Bottom of the lowest band, from local energies, in a monoclinic lattice with space group P2₁

A particle in the infinite continuum has H = −∇² + V, where

V = 0.2 C₁ + 0.3 C₂ − 0.4 C₃ + 0.3 C₄
C₁ = cos x
C₂ = sin x sin y
C₃ = sin x cos y
C₄ = cos y sin z

The coordinates are the phases bᵢ·r of the cell's reciprocal basis, so ∇² = ∂x² + 0.5∂x∂z + 0.75∂y² + 2∂z², with energies in units of ħ²b₁²/2m. Reciprocal vectors G = (h, j, l) have integer entries, and |G|² = h² + 0.5hl + 0.75j² + 2l². Bound the least energy E₀, which is measured from V's mean.

Bounds are rounded outwards (lower ones down, upper ones up). Percentages come from the printed numbers.

Term by term V ≥ −(0.2×1 + 0.3×1 + 0.4×1 + 0.3×1) = −1.2, and subdividing the cell proves V ≥ v = −0.802. To improve on E₀ ≥ −0.802, write H = (∇ + ∇S)†·(∇ + ∇S) + ε, with S real and periodic. Here ε = V + ∇²S − |∇S|² is the local energy of exp(−S). The first term is nonnegative and annihilates exp(−S), so min ε ≤ E₀ ≤ max ε (Barta).

Build S from C₁, C₂, C₃ and C₄. Each symmetrized wave C below has −∇²C = tC, so its coefficient in ∇Cᵢ·∇Cⱼ is that in CᵢCⱼ times (tᵢ + tⱼ − t)/2.

wave | t | size at most
C₁ | 1 | 1
C₂ | 1.75 | 1
C₃ | 1.75 | 1
C₄ | 2.75 | 1
C₅ = cos(x − z) | 2.5 | 1
C₆ = cos 2y | 3 | 1
C₇ = sin 2y | 3 | 1
C₈ = sin(x − z) cos y | 3.25 | 1
C₉ = cos(x + z) | 3.5 | 1
C₁₀ = cos 2x | 4 | 1
C₁₁ = sin(x + z) cos y | 4.25 | 1
C₁₂ = sin 2x sin y | 4.75 | 1
C₁₃ = sin 2x cos y | 4.75 | 1
C₁₄ = cos(x − z) cos 2y | 5.5 | 1
C₁₅ = cos(x − z) sin 2y | 5.5 | 1
C₁₆ = cos(x + z) cos 2y | 6.5 | 1
C₁₇ = cos(x + z) sin 2y | 6.5 | 1
C₁₈ = cos 2x cos 2y | 7 | 1
C₁₉ = cos 2x sin 2y | 7 | 1
C₂₀ = cos 2z | 8 | 1
C₂₁ = cos 2y cos 2z | 11 | 1

C₁² = 1/2 + (1/2) C₁₀, so |∇C₁|² = 1/2 − (1/2) C₁₀
C₁C₂ = (1/2) C₁₂, so ∇C₁·∇C₂ = −(1/2) C₁₂
C₁C₃ = (1/2) C₁₃, so ∇C₁·∇C₃ = −(1/2) C₁₃
C₁C₄ = −(1/2) C₈ + (1/2) C₁₁, so ∇C₁·∇C₄ = −(1/8) C₈ − (1/8) C₁₁
C₂² = 1/4 − (1/4) C₆ − (1/4) C₁₀ + (1/4) C₁₈, so |∇C₂|² = 7/16 − (1/16) C₆ + (1/16) C₁₀ − (7/16) C₁₈
C₂C₃ = (1/4) C₇ − (1/4) C₁₉, so ∇C₂·∇C₃ = (1/16) C₇ + (7/16) C₁₉
C₂C₄ = (1/4) C₁₅ − (1/4) C₁₇, so ∇C₂·∇C₄ = −(1/8) C₁₅ + (1/4) C₁₇
C₃² = 1/4 + (1/4) C₆ − (1/4) C₁₀ − (1/4) C₁₈, so |∇C₃|² = 7/16 + (1/16) C₆ + (1/16) C₁₀ + (7/16) C₁₈
C₃C₄ = (1/4) C₅ − (1/4) C₉ + (1/4) C₁₄ − (1/4) C₁₆, so ∇C₃·∇C₄ = (1/4) C₅ − (1/8) C₉ − (1/8) C₁₄ + (1/4) C₁₆
C₄² = 1/4 + (1/4) C₆ − (1/4) C₂₀ − (1/4) C₂₁, so |∇C₄|² = 11/16 + (5/16) C₆ + (5/16) C₂₀ + (11/16) C₂₁

For S = s₁C₁ + s₂C₂ + s₃C₃ + s₄C₄, ε has mean −0.5 s₁² − 0.4375 s₂² − 0.4375 s₃² − 0.6875 s₄², and its terms include C₁ times 0.2 − s₁, C₂ times 0.3 − 1.75 s₂, C₃ times −0.4 − 1.75 s₃ and C₄ times 0.3 − 2.75 s₄.

The coefficients 0.2, 6/35, −8/35 and 6/55 would make ∇²S cancel V. Tuned for a term-by-term estimate, S = 0.2 C₁ + 0.17 C₂ − 0.23 C₃ + 0.11 C₄ gives
ε = −0.06410625 + 0.0025 C₂ + 0.0025 C₃ − 0.0025 C₄ + 0.01265 C₅ − 0.00528125 C₆ + 0.0048875 C₇ + 0.0055 C₈ − 0.006325 C₉ + 0.0148875 C₁₀ + 0.0055 C₁₁ + 0.034 C₁₂ − 0.046 C₁₃ − 0.006325 C₁₄ + 0.004675 C₁₅ + 0.01265 C₁₆ − 0.00935 C₁₇ − 0.0105 C₁₈ + 0.0342125 C₁₉ − 0.00378125 C₂₀ − 0.00831875 C₂₁.
The waves add up to at most 0.23235 in size, so E₀ ≥ −0.2965.

Tuned for the true minimum, S = 0.16 C₁ + 0.15 C₂ − 0.2 C₃ + 0.1 C₄ gives
ε = −0.04701875 + 0.04 C₁ + 0.0375 C₂ − 0.05 C₃ + 0.025 C₄ + 0.01 C₅ − 0.00421875 C₆ + 0.00375 C₇ + 0.004 C₈ − 0.005 C₉ + 0.00889375 C₁₀ + 0.004 C₁₁ + 0.024 C₁₂ − 0.032 C₁₃ − 0.005 C₁₄ + 0.00375 C₁₅ + 0.01 C₁₆ − 0.0075 C₁₇ − 0.00765625 C₁₈ + 0.02625 C₁₉ − 0.003125 C₂₀ − 0.006875 C₂₁.
At (π/2, 3π/2, 3π/2), ε ≈ −0.1306, and subdivision proves −0.1360 ≤ ε ≤ 0.096 everywhere.

Since min ε is concave in S, it can be maximized numerically, and then proved by subdivision. The listed waves join S in order of their terms' sizes in the last ε above. The shortfall is measured from the upper end of −0.06249 ≤ E₀ ≤ −0.06248, which Ritz's method and a Schur complement give in 467 fully symmetric functions (the ground state is positive, so it has that symmetry).

waves in S | rounded coefficients of C₁, C₂, C₃, C₄ | E₀ ≥ | relative shortfall | time
C₁, C₂, C₃ and C₄ | 0.16, 0.15, −0.20, 0.10 | −0.1338 | 114% | 86 ms
+ C₁₃, C₁₉ | 0.16, 0.16, −0.21, 0.11 | −0.1182 | 89% | 0.1 s
+ C₅, C₁₂, C₁₆ | 0.19, 0.16, −0.22, 0.11 | −0.0965 | 54% | 0.2 s
+ C₉, C₁₀, C₁₇, C₁₈, C₂₁ | 0.19, 0.17, −0.22, 0.11 | −0.0827 | 32% | 0.3 s
+ C₆, C₇, C₈, C₁₁, C₁₄, C₁₅, C₂₀ | 0.19, 0.17, −0.23, 0.11 | −0.0706 | 13% | 0.6 s
+ 21 more from the previous row's ε | 0.19, 0.17, −0.23, 0.11 | −0.0650 | 4.0% | 2.3 s

The dual of the first row minimizes the energy over densities subject only to the uncertainty relation ⟨−∇²⟩ ≥ (1/4) ⟨C₁⟩²/⟨1/2 − (1/2) C₁₀⟩ and those for other mixtures of C₁, C₂, C₃ and C₄. These means are uncertified:

mean of | relaxed density | ground state
C₁ | −0.29 | −0.18
C₂ | −0.12 | −0.08
C₃ | 0.24 | 0.11
C₄ | −0.17 | −0.06
−∇² | 0.11 | 0.060

Second-order perturbation theory gives −0.2²×(1/2)/1 − 0.3²×(1/4)/1.75 − 0.4²×(1/4)/1.75 − 0.3²×(1/4)/2.75 ≈ −0.06390, which is provably too low, by about 2.3% of |E₀|.